Stacking of close-packed layers, with J₁, J₂, J₃, J₅ and K

An infinite stack of close-packed layers has each layer in position A, B or C, unlike the one below. Let σᵢ = +1 if the step to layer i is A→B, B→C or C→A, and −1 otherwise. The energy is the sum over i of w = −J₁σᵢ₋₁σᵢ − J₂σᵢ₋₂σᵢ − J₃σᵢ₋₃σᵢ − J₅σᵢ₋₅σᵢ − Kσᵢ₋₅σᵢ₋₄σᵢ₋₁σᵢ. Bound the least energy per layer, E₀, over all sequences, for (J₁, J₂, J₃, J₅, K) = (1, 7, 7, −7, −5), (−3, −1, −1, 1, −2) and (−1, 3, −2, 1, −2).

Call a layer h if its two neighbours have the same position, and c otherwise. Then σ changes sign exactly at the h layers, so the letters fix every term. A sequence is a walk v → v′ on 16 states, the last four symbols, and w(x) is the cost of appending x. For any function u, u(v′) − u(v) telescopes, so E₀ ≥ min [w + u(v′) − u(v)] over all steps. Any cycle's mean cost is an upper bound, and the best u reaches the minimum mean cycle.

For (1, 7, 7, −7, −5), no step is cheaper than appending c to hccc, so E₀ ≥ −1 − 7 − 7 − 7 − 5 = −27. Howard's policy iteration chooses one step p from each state, at first the cheapest. It keeps the best cycle, reroutes the states that miss it, and solves u(v) = w − (cycle mean) + u(v′) along p. The next round takes the steps of least w + u(v′). The table gives each round's p, after rerouting, and its u.

v | w(c) | w(h) | p₁ | u₁ | p₂ | u₂ | p₃ | u₃
cccc | −3 | 3 | h | 62/3 | h | 232/5 | h | 0
ccch | 11 | −11 | c | 28/3 | c | 168/5 | h | −96/7
cchc | −3 | 3 | h | −10 | h | 64/5 | c | −104/7
cchh | 11 | −11 | c | 58/3 | h | 142/5 | h | −94/7
chcc | −17 | 17 | c | −20/3 | c | 22 | c | −158/7
chch | 25 | −25 | h | −64/3 | h | 0 | h | −16
chhc | 11 | −11 | h | 0 | h | 92/5 | h | 4/7
chhh | −3 | 3 | c | −2 | c | 148/5 | c | −92/7
hccc | −27 | 27 | c | 2 | c | 146/5 | c | −114/7
hcch | 15 | −15 | c | 40/3 | h | 116/5 | h | −124/7
hchc | 1 | −1 | h | −14 | h | 44/5 | c | −76/7
hchh | −13 | 13 | c | −14/3 | c | 76/5 | c | −12/7
hhcc | −13 | 13 | c | −8/3 | c | 26 | c | −130/7
hhch | 1 | −1 | h | 8/3 | c | 98/5 | c | 6/7
hhhc | −13 | 13 | c | −22/3 | c | 114/5 | c | −146/7
hhhh | 1 | −1 | c | 2 | c | 168/5 | c | −64/7

Gaps are relative to the full range of the energy per layer, from the minimum to the maximum mean cycle, 802/35.
Round 1: repeating (hhc) = 9R gives E₀ ≤ −25/3. The worst step, cchh → chhh, gives E₀ ≥ −11 − 2 − 58/3 = −97/3, a gap of 105%.
Round 2: repeating (hchch) = 10H gives E₀ ≤ −49/5. The worst step, ccch → cchh, gives E₀ ≥ −11 + 142/5 − 168/5 = −81/5, a gap of 28%.
Round 3: repeating (hhhcccc) = 14H gives E₀ ≤ −75/7. Take u = u₃. Then no excess Δ = w + u(v′) − u(v) + 75/7 is negative:

v | u | Δ(c) | Δ(h)
cccc | 0 | 54/7 | 0
ccch | −96/7 | 144/7 | 0
cchc | −104/7 | 0 | 88/7
cchh | −94/7 | 250/7 | 0
chcc | −158/7 | 0 | 228/7
chch | −16 | 286/7 | 0
chhc | 4/7 | 18/7 | 0
chhh | −92/7 | 0 | 124/7
hccc | −114/7 | 0 | 282/7
hcch | −124/7 | 200/7 | 0
hchc | −76/7 | 0 | 32/7
hchh | −12/7 | 0 | 86/7
hhcc | −130/7 | 0 | 172/7
hhch | 6/7 | 0 | 50/7
hhhc | −146/7 | 0 | 318/7
hhhh | −64/7 | 0 | 68/7

Δ vanishes along chhh → hhhc → hhcc → hccc → cccc → ccch → cchh → chhh, which repeats (cccchhh), the polytype 14H with layers ABCABCBCBACBAB, so E₀ = (3J₅ + 5K − J₁ − 3J₂ − J₃)/7 = −75/7. No other cycle ties. A cheapest fault, …(cccchhh) ccccchhh (cccchhh)…, pays 54/7 on cccc → cccc. Now vary J₂ alone. As E₀ is concave, certificates at the crossings and limits (not shown) prove the whole table.

a ground state | E₀ | range
(ch) = 4H | 5 + J₂ | J₂ ≤ −95/2
(chchh) = 10H | (3J₂ − 70)/5 | −95/2 ≤ J₂ ≤ 55/9
(cccchhh) = 14H | (−54 − 3J₂)/7 | 55/9 ≤ J₂ ≤ 41/2
(c) = 3C | 4 − J₂ | J₂ ≥ 41/2

For (−3, −1, −1, 1, −2), no step is cheaper than appending h to chcc, so E₀ ≥ −3 − 1 − 1 − 1 − 2 = −8.

v | w(c) | w(h) | p₁ | u₁
cccc | 6 | −6 | h | −4
ccch | 4 | −4 | h | −4/5
cchc | 6 | −6 | h | 0
cchh | 4 | −4 | h | 2/5
chcc | 8 | −8 | h | −22/5
chch | 2 | −2 | h | 16/5
chhc | 4 | −4 | h | 0
chhh | 6 | −6 | h | 8/5
hccc | 4 | −4 | h | −2
hcch | −2 | 2 | c | 4/5
hchc | 0 | 0 | c | −8/5
hchh | 2 | −2 | h | 12/5
hhcc | 2 | −2 | h | 8/5
hhch | 0 | 0 | c | 6/5
hhhc | 2 | −2 | h | 2
hhhh | 0 | 0 | c | 24/5

Round 1: repeating (hhhhchcchc) = 10H gives E₀ ≤ −14/5. Take u = u₁. Then no excess Δ = w + u(v′) − u(v) + 14/5 is negative:

v | u | Δ(c) | Δ(h)
cccc | −4 | 44/5 | 0
ccch | −4/5 | 38/5 | 0
cchc | 0 | 22/5 | 0
cchh | 2/5 | 32/5 | 0
chcc | −22/5 | 66/5 | 0
chch | 16/5 | 0 | 0
chhc | 0 | 42/5 | 0
chhh | 8/5 | 46/5 | 0
hccc | −2 | 24/5 | 0
hcch | 4/5 | 0 | 22/5
hchc | −8/5 | 0 | 38/5
hchh | 12/5 | 12/5 | 0
hhcc | 8/5 | 6/5 | 0
hhch | 6/5 | 0 | 4
hhhc | 2 | 22/5 | 0
hhhh | 24/5 | 0 | 14/5

Δ vanishes along chch → hchc → chcc → hcch → cchc → chch, which repeats (cchch), the polytype 15R with layers ABCACBCABACABCB, so E₀ = (3J₂ + 3J₃ + 3K − J₁ − 5J₅)/5 = −14/5. Other cycles, such as (cchchhhhch) = 10H, have no excess either. In all, 11 steps on 10 states lie on such cycles. The largest eigenvalue of their adjacency matrix is the root 1.1010 of x¹⁰ − x⁵ − 1, whose logarithm, 0.096, is the residual entropy per layer. Now vary J₂ alone.

a ground state | E₀ | range
(ch) = 4H | 2 + J₂ | J₂ ≤ −21/2
(cchch) = 15R | (3J₂ − 11)/5 | −21/2 ≤ J₂ ≤ −1
(cchchhhhch) = 10H | (J₂ − 13)/5 | −1 ≤ J₂ ≤ 3/11
(ccchhhh) = 7H | (−17 − 3J₂)/7 | 3/11 ≤ J₂ ≤ 5/2
(h) = 2H | −1 − J₂ | J₂ ≥ 5/2

For (−1, 3, −2, 1, −2), no step is cheaper than appending h to chhh, so E₀ ≥ −1 − 3 − 2 − 1 − 2 = −9.

v | w(c) | w(h) | p₁ | u₁ | p₂ | u₂ | p₃ | u₃
cccc | 1 | −1 | h | −10 | h | 0 | h | 18/7
ccch | 5 | −5 | h | −12 | h | −5/2 | h | 0
cchc | −1 | 1 | c | −4 | c | 13/2 | h | 60/7
cchh | 7 | −7 | h | −10 | h | −1 | h | 10/7
chcc | 3 | −3 | h | −6 | h | 4 | h | 46/7
chch | 3 | −3 | h | −8 | h | 3/2 | h | 4
chhc | −3 | 3 | c | −8 | c | 7/2 | c | 40/7
chhh | 9 | −9 | h | −6 | h | 5/2 | h | 34/7
hccc | −1 | 1 | c | −8 | c | 5/2 | h | 32/7
hcch | −1 | 1 | h | −6 | h | 7/2 | h | 6
hchc | −7 | 7 | c | −10 | c | 1/2 | c | 22/7
hchh | 5 | −5 | h | −8 | h | 1 | h | 24/7
hhcc | −3 | 3 | c | −8 | c | 3 | c | 36/7
hhch | 1 | −1 | h | −6 | h | 7/2 | h | 6
hhhc | −5 | 5 | c | −10 | c | 3/2 | c | 26/7
hhhh | 3 | −3 | h | 0 | c | 8 | c | 72/7

Gaps are relative to the full range, 60/7.
Round 1: repeating (h) = 2H gives E₀ ≤ −3. The worst step, hhhh → hhhc, gives E₀ ≥ 3 − 10 = −7, a gap of 47%.
Round 2: repeating (hhhhcccc) = 24R gives E₀ ≤ −7/2. A worst step, cchc → chch, gives E₀ ≥ 1 + 3/2 − 13/2 = −4, a gap of 5.8%.
Round 3: repeating (hhhccch) = 7H gives E₀ ≤ −25/7. Take u = u₃. Then no excess Δ = w + u(v′) − u(v) + 25/7 is negative:

v | u | Δ(c) | Δ(h)
cccc | 18/7 | 32/7 | 0
ccch | 0 | 120/7 | 0
cchc | 60/7 | 4/7 | 0
cchh | 10/7 | 104/7 | 0
chcc | 46/7 | 32/7 | 0
chch | 4 | 40/7 | 0
chhc | 40/7 | 0 | 48/7
chhh | 34/7 | 80/7 | 0
hccc | 32/7 | 4/7 | 0
hcch | 6 | 36/7 | 0
hchc | 22/7 | 0 | 80/7
hchh | 24/7 | 76/7 | 0
hhcc | 36/7 | 0 | 52/7
hhch | 6 | 12/7 | 0
hhhc | 26/7 | 0 | 76/7
hhhh | 72/7 | 0 | 4/7

Δ vanishes along hhhh → hhhc → hhcc → hccc → ccch → cchh → chhh → hhhh, which repeats (ccchhhh), the polytype 7H with layers ABCABAB, so E₀ = (J₁ − 3J₂ + J₃ − 3J₅ + 5K)/7 = −25/7. No other cycle ties. A cheapest fault, …(ccchhhh) h (ccchhhh)…, pays 4/7 on hhhh → hhhh. Now vary J₅ alone.

a ground state | E₀ | range
(h) = 2H | J₅ − 4 | J₅ ≤ 1/2
(cccchhhh) = 24R | −7/2 | 1/2 ≤ J₅ ≤ 5/6
(ccchhhh) = 7H | (−22 − 3J₅)/7 | 5/6 ≤ J₅ ≤ 24/5
(cchch) = 15R | (−2 − 5J₅)/5 | J₅ ≥ 24/5